The 4pπ level of NaH¹¹⁺ at R = 3 bohr

An electron in ℝ³ has H = −½Δ − 11/r_A − 1/r_B in atomic units, with A and B fixed 3 apart. In ξ = (r_A+r_B)/3 and η = (r_B−r_A)/3, 4pπ has axial angular momentum m = 1, 2 nodes in ξ and no node in η. We enclose the 4pπ eigenvalue E.

Bounds are rounded outwards (lower ones down, upper ones up). Gaps and percentages come from the printed numbers, unless stated otherwise.

At R = 0 the level is the 4p state of charge 12, at −9/2. At large R, 4pπ becomes A's n = 4 parabolic state with n₁ = 2, n₂ = 0, at −121/32. The multipole series −121/32 − 1/R + 12/(11R²) − 72/(121R³) estimates −4.0154, without proof.

With E = −(2/9)p², 2r_Ar_B(H−E) splits into
X = −∂(ξ²−1)∂ + 1/(ξ²−1) + p²(ξ²−1) − 36ξ on ξ > 1 and Y = −∂(1−η²)∂ + 1/(1−η²) + p²(1−η²) − 30η on |η| < 1.
Let α be X's third eigenvalue, and β Y's lowest. Both grow with p, and they cancel at the p of 4pπ. So any p and λ with α ≥ λ ≥ −β prove E ≥ −(2/9)p², and the reverse inequalities prove the reverse.

For a lower bound take p = 4.3 and λ = 9, and put ν = 36/2p = 180/43 and x = 8.6(ξ−1). Expand in Laguerre functions, f = √x e^(−x/2) Σ cₖLₖ⁽¹⁾(x), whose squared norms go as the binomials C(k+1,1). X is the diagonal 17.2(k+1) − ν(ν−1) − 36, plus D†D with D = x d/dx + x/2 − 137/43, minus 4.3/(x+17.2). D†D is a sum of squares that link neighbouring k. The last term is −1/4 plus more squares, since f²x/(x+17.2) is the minimum of (f−d)² + xd²/17.2 over a second series d with coefficients dₖ. Dropping the squares that reach k ≥ 4 can only lower X − 9. It leaves a diagonal tail ≥ 27.4 and this form, exact in the proof and rounded here:
−41.39c₀² − 48.37c₁² − 20.96c₂² + 40.85c₃² + (2.686c₀ + 2c₁)² + 2(1.686c₁ + 3c₂)² + 3(0.6860c₂ + 4c₃)² + 0.25(c₀ − d₀)² + 0.5(c₁ − d₁)² + 0.75(c₂ − d₂)² + (c₃ − d₃)² + 0.02907(d₀ − d₁)² + 0.08721(d₁ − d₂)² + 0.1744(d₂ − d₃)².
Gaussian elimination, here and below on the exact form, gives the pivots 0.279 (d₀), −34.1 (c₀), 0.613 (d₁), −37.8 (c₁), 0.999 (d₂), 1.32 (c₂), 1.13 (d₃), 38.5 (c₃). Each negative one counts an eigenvalue under λ, and with 2 negative pivots, α ≥ 9.

On series Σ (2l+1)uₗPₗ⁽¹⁾(η) of associated Legendre functions, Y + 9 has the form Σ C(l+1,2)[(2l+1)(l²+l−21)uₗ² + 30(l+2)(uₗ−uₗ₊₁)² + 18.49(l+2)(l+3)(uₗ−uₗ₊₂)²/(2l+3)]. Dropping the squares that reach l ≥ 7 leaves a tail ≥ 35 and this symmetric 6×6 band matrix:
l | diagonal | to l+1 | to l+2 | pivot
1 | 77.38 | −90 | −44.38 | 77.4
2 | 383.5 | −360 | −158.5 | 279
3 | 1296 | −900 | −369.8 | 663
4 | 3474 | −1800 | −706.0 | 1445
5 | 6805 | −3150 | – | 2504
6 | 9589 | – | – | 1726
With no negative pivot, β ≥ −9 and E ≥ −(2/9)(4.3)² ≥ −4.11.

For an upper bound keep every square, but set the coefficients with k ≥ 4 or l ≥ 7 to zero, which can only raise α and β. At p = 4.24, λ = 8.2 and ν = 225/53, X − 8.2 gives
−41.27c₀² − 48.61c₁² − 22.04c₂² + 38.45c₃² + (2.745c₀ + 2c₁)² + 2(1.745c₁ + 3c₂)² + 3(0.7453c₂ + 4c₃)² + 4(−0.2547c₃)² + 0.25(c₀ − d₀)² + 0.5(c₁ − d₁)² + 0.75(c₂ − d₂)² + (c₃ − d₃)² + 0.02948(d₀ − d₁)² + 0.08844(d₁ − d₂)² + 0.1769(d₂ − d₃)² + 0.2948d₃²,
with pivots 0.279 (d₀), −33.7 (c₀), 0.615 (d₁), −37.5 (c₁), 1.00 (d₂), 0.704 (c₂), 1.41 (d₃), −26.2 (c₃), so α < 8.2. Y + 8.2 gives Σ C(l+1,2)[(2l+1)(l²+l−21.8)uₗ² + 30(l+2)(uₗ−uₗ₊₁)² + 17.9776(l+2)(l+3)(uₗ−uₗ₊₂)²/(2l+3)], which is about −13 at (u₁, u₂, u₃, u₄, u₅, u₆) = (35, 23, 13, 6, 2, 1). So β < −8.2 and E < −3.99.

Keeping N Laguerre and L Legendre terms, and tuning p, gives these bounds on E. The spreads are the distances between the two bounds on α, and on β, at the true p.
N | L | α spread | β spread | lower | upper | gap/(−E) | time
0 | 0 | – | – | −7.69 | none | – | 7 ms
4 | 2 | 0.001 | 28 | −6.14 | −3.16 | 74% | 8 ms
4 | 4 | 0.001 | 8 | −4.83 | −3.89 | 23% | 7 ms
4 | 6 | 0.001 | 0.6 | −4.073 | −4.013 | 1.5% | 7 ms
4 | 8 | 0.001 | 0.01 | −4.01983 | −4.01884 | 0.025% | 7 ms
4 | 10 | 0.001 | 6×10⁻⁵ | −4.019014 | −4.018918 | 0.0024% | 8 ms
5 | 10 | 1×10⁻⁵ | 6×10⁻⁵ | −4.0189599 | −4.0189531 | 0.00017% | 7 ms
6 | 12 | 3×10⁻⁷ | 2×10⁻⁷ | −4.018953911 | −4.018953863 | 1.2×10⁻⁶% | 8 ms
The first row, with no squares, solves 12p + 18/p − 324/p² = 64.25. With long cuts but one whole group of squares omitted, the bound is −4.80 without p²(1−η²) (19% too low), −4.70 without 30(1−η) (17% too low), −4.68 without D†D (16% too low) and −4.0241 without the differences of the dₖ (0.13% too low). The estimate −4.0154 was 0.088% too high.

Uncertified, the eigenfunctions of X and Y for 4pπ have ⟨ξ⟩ = 1.661, ⟨ξ²⟩ = 3.051, ⟨η⟩ = 0.811 and ⟨η²⟩ = 0.676. So ⟨1/r_A⟩ = (2/3)(1.661 + 0.811)/(3.051 − 0.676) = 0.694, ⟨1/r_B⟩ = (2/3)(1.661 − 0.811)/(3.051 − 0.676) = 0.239. Their unrounded values give ⟨−½Δ⟩ = 3.85 and, by the virial theorem, dE/dR = 0.055.

Changing B's charge at R = 3, cuts that reach a gap of 0.01% before rounding give:
Z_B | p | N | L | E
0 | 4.1 | 4 | 9 | [−3.7815, −3.7811]
0.25 | 4.2 | 4 | 9 | [−3.8407, −3.8404]
0.5 | 4.2 | 4 | 9 | [−3.9001, −3.8998]
0.75 | 4.2 | 4 | 9 | [−3.9596, −3.9593]
1 | 4.3 | 4 | 9 | [−4.0191, −4.0189]
1.25 | 4.3 | 4 | 9 | [−4.0788, −4.0785]
1.5 | 4.3 | 4 | 9 | [−4.1385, −4.1383]